Onsager's bound for 25 ions in an anisotropic harmonic trap

25 classical point ions move in three dimensions: 15 of kind A (charge q = 1) and 10 of kind B (charge q = 4). A pair at distance r has the energy qq′/r, and the trap gives each particle q(x² + y² + 4z²)/2. Enclose the lowest energy E₀.

Bounds are rounded outwards (lower ones down, upper ones up), and the balanced spring constants down. Gaps come from the printed bounds.

Onsager's idea is to smear each charge over a ball of radius a. By Newton's theorem that can only lower the repulsions, and it adds the self-energy 3q²/(5a). The result is a charged fluid, whose energy is convex in its density, so it can't lie below the fluid's equilibrium.

The fluid. A uniform ellipsoid with charge Q = 55 cancels the trap if its semi-axes have the product 3Q/6 = 55/2 and its depolarizing factors are 1/6, 1/6 and 2/3. The semi-axes X, Y, Z = 4.54229, 4.54229, 1.33286 balance spring constants of 0.99999, 0.99999, 3.99998, just below the true ones, which keeps the bound valid. Its energy is 0.9Q² R_F(X², Y², Z²) = 2722.5 × 0.2931555 ≈ 798.116, with Carlson's elliptic integral.

Smearing also raises a particle's trap energy by (3/5)qa². The two costs are least at a³ = (1/2)q, when the ball has the fluid's density, and then total 0.9q²/a. The table uses the unrounded a.
kind | a | cost each | cost in all
A | 0.7937 | 1.13393 | 17.009
B | 1.2599 | 11.42929 | 114.293
Subtracting 131.302 gives E₀ ≥ 666.81.

The best of 300 numerical descents gives 666.81 ≤ E₀ ≤ 669.10. Smearing adds 14.59 to each of its second moments Σqx², which the table compares with the fluid's.
axis | fluid's edge | farthest particle | fluid's moment | crystal's | smeared crystal's
x | 4.54 | 3.94 | 227.0 | 210.3 | 224.9
y | 4.54 | 3.94 | 227.0 | 210.7 | 225.3
z | 1.33 | 0.84 | 19.54 | 6.249 | 20.84

Overlapping balls account for 10.5% of the gap (uncertified, from unrounded values): 6 AA pairs within 1.59, the closest at 1.35 (0.1%); 38 AB pairs within 2.05, the closest at 1.60 (8.0%) and 13 BB pairs within 2.52, the closest at 2.09 (2.4%). The rest is the smeared crystal's energy above the fluid's. Relative to the correlation energy, 129.0, by which the crystal undercuts the 798.116 of the fluid, the gap is 1.8%. Other shapes, each at its best size, do no better:
smearing | lower bound | gap
hollow spheres | 660.25 | 6.9%
Gaussian clouds | 662.36 | 5.2%
balls of one radius, 1.167 | 663.19 | 4.6%

By the virial theorem the trap holds a third of E₀, so in any ground state its energy is between 222.27 and 223.04.